Weighted cluster bounds for the extended Hubbard model on the square lattice at n = 1

Spin-½ electrons move on an infinite two-dimensional lattice. The bond vectors, in the lattice basis, are (1,0), (0,1). Each site has four bonds.

  H = Σ_bonds [−t T_ij + V q_i q_j] + Σ_sites (U/2) q_i²,

with T_ij = Σ_σ (c†_iσ c_jσ + h.c.) and q_i = n_i − 1. Here t = 1, V = 1 and U = 5. There is n = 1 electron per site, and e is the ground-state energy per site. How well do clusters of 2 to 8 sites bound e from below?

Bounds are rounded outwards (lower ones down, upper ones up), and levels are rounded down unless marked “about”; a tiny safety margin can shift even round values. Unless stated otherwise, gaps and percentages come from the printed numbers.

Single bonds. Sharing each site's terms equally among its bonds writes H as a sum of two-site operators h.
  2 per cell: h = −T_12 + q_1 q_2 + 0.625(q_1² + q_2²). Its covalent and even ionic singlets form [[0, −2], [−2, 0.25]]. With N = 0 to 4 electrons the lowest levels are 2.25, −0.375, 0.125 − 0.125√257 ≥ −1.8790, −0.375 and 2.25.
The minima add, so e ≥ 2 × (−1.879) = −3.7580.

Upper bounds come from trial states. Uncorrelated sites, filled at random so as to minimize just the on-site terms, have energy 0. A Hartree–Fock state in a doubled cell (local spins up to 0.36, hardly any net spin) gives e ≤ −0.7768. Separate strips holding 7/8 of the bonds, in matrix-product states of bond dimension 120, give e ≤ −0.7446. A gap is the distance from a lower bound to −0.7768, relative to the energy 0.7768 gained over the uncorrelated sites.

Anderson's clusters. Averaging a ground state over the lattice's symmetries keeps its energy and gives equivalent terms equal means. So if a cluster operator h has the same total coefficient, for each type of term, as one cell of H, then e = ⟨h⟩, which is at least the lowest level λ of h over all sectors of particle number and Sᶻ. Particle–hole symmetry makes a chemical potential unnecessary. A cluster's means refer to the lowest state of h, or to a mixture if there are several. The table gives the lower bound on e when each total is shared equally, and when the shares are optimized. Sites are named by position, so 10 is the site at (1,0).
row | sites | shape | bonds | largest sector | equal weights | optimized | gap | seconds
(a) | 00 01 10 | path | 2 | 9 | −2.3657 | −2.1949 | 183% | <0.1
(b) | 00 01 10 11 | 4-ring | 4 | 36 | −1.5001 | −1.5001 | 93% | <0.1
(c) | 00 01 02 11 | star | 3 | 36 | −1.8782 | −1.6000 | 106% | <0.1
(d) | 00 01 02 10 11 | 4-ring, one dangling site | 5 | 100 | −1.6069 | −1.3740 | 77% | 0.2
(e) | 01 10 11 12 21 | star | 4 | 100 | −1.6181 | −1.2736 | 64% | <0.1
(f) | 00 01 02 10 11 12 | two 4-rings | 7 | 400 | −1.4749 | −1.3207 | 70% | 0.3
(g) | 01 02 10 11 12 21 | 4-ring, two dangling sites | 6 | 400 | −1.5208 | −1.2424 | 60% | 0.4
(h) | 00 01 02 10 11 12 21 | two 4-rings, one dangling site | 8 | 1225 | −1.4598 | −1.2197 | 57% | 2
(i) | 00 01 02 10 11 12 20 21 | three 4-rings | 10 | 4900 | −1.3275 | −1.1514 | 48% | 11
(j) | 01 02 10 11 12 13 21 22 | two 4-rings, two dangling sites | 9 | 4900 | −1.5158 | −1.1927 | 54% | 5
With equal weights (d), (e), (g) and (j) each lose to some smaller cluster. Optimized, (e) with 5 sites beats every equal-weight row. At equal size, optimized (e) beats (d) and (g) beats (f) despite having fewer bonds.

Number the sites as listed, from 1. Row (a) has bonds 12 13. Its optimized weights round to
  h = −2(T_12 + T_13)/2 + 2.15 q_1² + 0.35(q_2² + q_3²)/2 + 2(q_1 q_2 + q_1 q_3)/2.
With 0, 1, 2, … electrons the lowest levels are about 4.50, −0.21, −2.195, −2.195, −2.195, −0.21, 4.50. The proved minimum gives e ≥ −2.1953. A separate certificate, not shown, has less rounded coefficients, and its own minimum over all particle numbers gives −2.1949.

Row (e) has bonds 13 23 34 35. Its optimized weights round to
  h = −2(T_13 + T_23 + T_34 + T_35)/4 + 0.38(q_1² + q_2² + q_4² + q_5²)/4 + 2.12 q_3² + 2(q_1 q_3 + q_2 q_3 + q_3 q_4 + q_3 q_5)/4.
The levels are about 4.50, 0.12, −1.274, −1.225, −1.227, −1.273, −1.227, −1.225, −1.274, 0.12, 4.50. The proved minimum gives e ≥ −1.2743. A separate certificate with less rounded coefficients gives −1.2736.

Row (g) has bonds 12 14 25 34 45 46. Its optimized weights round to
  h = −0.27(T_12 + T_25)/2 − 1.01(T_14 + T_45)/2 − 0.72(T_34 + T_46)/2 + 0.3(q_1² + q_5²)/2 + 0.16 q_2² + 0.12(q_3² + q_6²)/2 + 1.92 q_4² + 0.01(q_1 q_2 + q_2 q_5)/2 + 0.91(q_1 q_4 + q_4 q_5)/2 + 1.08(q_3 q_4 + q_4 q_6)/2.
The levels are about 4.50, 0.37, −0.96, −1.18, −1.241, −1.242, −1.243, −1.242, −1.241, −1.18, −0.96, 0.37, 4.50. The proved minimum gives e ≥ −1.2427. A separate certificate with less rounded coefficients gives −1.2424.

Row (j) has bonds 12 14 25 34 45 47 56 58 78. In its certificate, h is the sum over rows of the coefficient times the average of the operators.
operators | equal share | mean at equal shares (uncertified) | optimized coefficient, rounded
T_ij, total −2:
  T_12, T_78 | 2/9 | 1.54 | −0.2
  T_14, T_25, T_47, T_58 | 4/9 | 0.70 | −0.99
  T_34, T_56 | 2/9 | 1.53 | −0.28
  T_45 | 1/9 | 0.37 | −0.53
q_i², total 2.5:
  q_1², q_2², q_7², q_8² | 1/2 | 0.34 | 0.57
  q_3², q_6² | 1/4 | 0.29 | 0.08
  q_4², q_5² | 1/4 | 0.39 | 1.85
q_i q_j, total 2:
  q_1 q_2, q_7 q_8 | 2/9 | −0.24 | 0.03
  q_1 q_4, q_2 q_5, q_4 q_7, q_5 q_8 | 4/9 | −0.09 | 1.07
  q_3 q_4, q_5 q_6 | 2/9 | −0.24 | 0.55
  q_4 q_5 | 1/9 | −0.06 | 0.35
The levels are about 4.50, 1.82, −0.06, −0.52, −0.83, −1.00, −1.13, −1.165, −1.193, −1.165, −1.13, −1.00, −0.83, −0.52, −0.06, 1.82, 4.50. The proved minimum gives e ≥ −1.1928. A separate certificate with less rounded coefficients gives −1.1927. Equal weights let ⟨T_12⟩ exceed ⟨T_45⟩ by 1.17, and the optimum brings both to about 0.91.

Reweighting (j) gains 0.3231, or 44% of its gap at equal weights. By the unrounded bounds of separate runs, reweighting only T_ij gives 50% of that gain, only q_i q_j gives 21% and only q_i² gives 7%. Reweighting all but T_ij gives 59%, all but q_i q_j gives 97% and all but q_i² gives 53%.

The gap 0.4159 of (j) splits among the terms of H by the difference of their uncertified means:
term | coefficient per site | mean in the bound | in the best trial state | part of the gap
T_ij | −2 | 0.914 | 0.638 | 0.552
q_i² | 2.5 | 0.349 | 0.241 | −0.270
q_i q_j | 2 | −0.118 | −0.051 | 0.134

Result: −1.1514 ≤ e ≤ −0.7768, a gap of 48%. The lower bound comes from row (i), by a separate certificate that is not shown.